Casimir bounds for a Heisenberg magnet on an open chain of seven sites

Site i has spin sᵢ and spin vector Sᵢ (ħ = 1). Enclose the lowest eigenvalue E₀ of
  (a) H = −S₁·S₂ + S₂·S₃ + 2S₃·S₄ − S₄·S₅ + S₅·S₆ − S₆·S₇, with all spins 1/2
  (b) H = S₁·S₂ + S₂·S₃ + S₃·S₄ + S₄·S₅ + S₅·S₆ + S₆·S₇, with spin 1/2 on sites 1, 2, 4, 6 and 7; 1 on sites 3 and 5
  (c) H = S₁·S₂ + S₂·S₃ + S₃·S₄ + S₄·S₅ + S₅·S₆ + S₆·S₇, with all spins 1

Bounds are rounded outwards (lower ones down, upper ones up). Percentages come from the rounded numbers as printed.

(a) Giving each term its own lowest eigenvalue, E₀ ≥ −15/4. Larger blocks can do better, and the addition of angular momenta solves some of them.

If the spins of two groups of sites add up to p ≥ q, the scalar product of their spin vectors is at least −q(p + 1). Allowing stars (a site with some of its neighbours), write H as the sum of the left sides in
  −S₁·S₂ ≥ −1/4
  −S₄·S₅ ≥ −1/4
  −S₆·S₇ ≥ −1/4
  S₃·S₄ ≥ −(1/2)·(3/2) = −3/4
  S₅·S₆ ≥ −3/4
  S₃·(S₂ + S₄) ≥ −(1/2)·2 = −1
The shared terms add up: 1 + 1 = 2 for S₃·S₄. So E₀ ≥ −13/4 = −3.25.

For an upper bound, take 2a + 2b − c − d, where a = (1,7)(3,4)(5,6), b = (2,7)(3,4)(5,6), c = (2,3)(4,6)(5,7), d = (2,3)(4,7)(5,6) are products of singlets (↑↓ − ↓↑)/√2, with the free spin up. Between two of them, Sᵢ·Sⱼ is −3/4 or 3/4 times the overlap if their bonds link i to j in an odd or even number of steps, and otherwise 0. So
  ⟨a|H|a⟩ = (3/4)(−2 − 1) = −9/4
  ⟨a|b⟩ = 1/2, ⟨a|H|b⟩ = (3/8)(−1 − 2 − 1) = −3/2
  ⟨a|c⟩ = −1/8, ⟨a|H|c⟩ = (−3/32)(−1 − 1 − 2 − 1 − 1 − 1) = 21/32
  ⟨a|d⟩ = −1/4, ⟨a|H|d⟩ = (−3/16)(−1 − 1 − 2 − 1) = 15/16
  ⟨b|H|b⟩ = (3/4)(−2 − 1) = −9/4
  ⟨b|c⟩ = −1/4, ⟨b|H|c⟩ = (−3/16)(−1 − 2 − 1 − 1 − 1) = 9/8
  ⟨b|d⟩ = −1/2, ⟨b|H|d⟩ = (−3/8)(−1 − 2 − 1) = 3/2
  ⟨c|H|c⟩ = (3/4)(−1) = −3/4
  ⟨c|d⟩ = 1/2, ⟨c|H|d⟩ = (3/8)(−1 − 1 − 1 − 1) = −3/2
  ⟨d|H|d⟩ = (3/4)(−1 − 1) = −3/2
and ⟨H⟩ = [4·(−9/4) + 8·(−3/2) − 4·(21/32) − 4·(15/16) + 4·(−9/4) − 4·(9/8) − 4·(3/2) − 3/4 + 2·(−3/2) − 3/2]/[4 + 8·(1/2) − 4·(−1/8) − 4·(−1/4) + 4 − 4·(−1/4) − 4·(−1/2) + 1 + 2·(1/2) + 1] = −139/52 ≤ −2.6730.

Hence −3.25 ≤ E₀ ≤ −2.6730, a gap of 22% of the trial energy's depth below the spectrum's mean (at 0). Numerically (uncertified) E₀ ≈ −2.8054, so the lower bound has 77% of the slack.

(b) Term by term, E₀ ≥ −11/2.

Allowing stars, write H as the sum of the left sides in
  S₂·(S₁ + S₃) ≥ −(1/2)·(5/2) = −5/4
  S₄·(S₃ + S₅) ≥ −(1/2)·3 = −3/2
  S₆·(S₅ + S₇) ≥ −5/4
So E₀ ≥ −4.

For an upper bound, take the state with
  S₁ + S₃ (spin 3/2) and S₂ coupled to spin 1 up, with scalar product −5/4 and ⟨S₁ᶻ⟩ = 5/12, ⟨S₂ᶻ⟩ = −1/4, ⟨S₃ᶻ⟩ = 5/6
  S₅ + S₇ (spin 3/2) and S₄ + S₆ (spin 1) coupled to spin 1/2 up, with scalar product −5/2 and ⟨S₄ᶻ⟩ = ⟨S₆ᶻ⟩ = −1/6, ⟨S₅ᶻ⟩ = 5/9, ⟨S₇ᶻ⟩ = 5/18
In a group of sites at its largest spin p, Sᵢ acts as sᵢ/p times the group's spin, and an inner bond gives sᵢsⱼ. The moments follow from a rule: if spins p and q are coupled to total spin S with Sᶻ = S, the first has the mean z component [S(S+1) + p(p+1) − q(q+1)]/(2S + 2). A bond between separate factors of the state gives ⟨Sᵢᶻ⟩⟨Sⱼᶻ⟩. This gives ⟨H⟩ = −5/12 − 5/6 + (5/6)·(−1/6) − 5/6 − 5/6 − 5/12 = −125/36 ≤ −3.4722.

Hence −4 ≤ E₀ ≤ −3.4722, a gap of 15% of the trial energy's depth below the spectrum's mean (at 0). Numerically E₀ ≈ −3.8999, so the upper bound has 81% of the slack.

(c) Term by term, E₀ ≥ −12.

Allowing stars, write H as the sum of the left sides in
  S₂·(S₁ + S₃) ≥ −1·3 = −3
  S₄·(S₃ + S₅) ≥ −3
  S₆·(S₅ + S₇) ≥ −3
So E₀ ≥ −9.

For an upper bound, take the state with
  S₁ + S₃ (spin 2) and S₂ coupled to spin 1 up, with scalar product −3 and ⟨S₁ᶻ⟩ = ⟨S₃ᶻ⟩ = 3/4, ⟨S₂ᶻ⟩ = −1/2
  S₅ + S₇ (spin 2) and S₆ coupled to spin 1 up, with scalar product −3 and ⟨S₅ᶻ⟩ = ⟨S₇ᶻ⟩ = 3/4, ⟨S₆ᶻ⟩ = −1/2
  S₄ᶻ = −1
This gives ⟨H⟩ = −3/2 − 3/2 + (3/4)·(−1) + (−1)·(3/4) − 3/2 − 3/2 = −15/2 = −7.5.

Hence −9 ≤ E₀ ≤ −7.5, a gap of 20% of the trial energy's depth below the spectrum's mean (at 0). Numerically E₀ ≈ −8.6345, so the upper bound has 76% of the slack.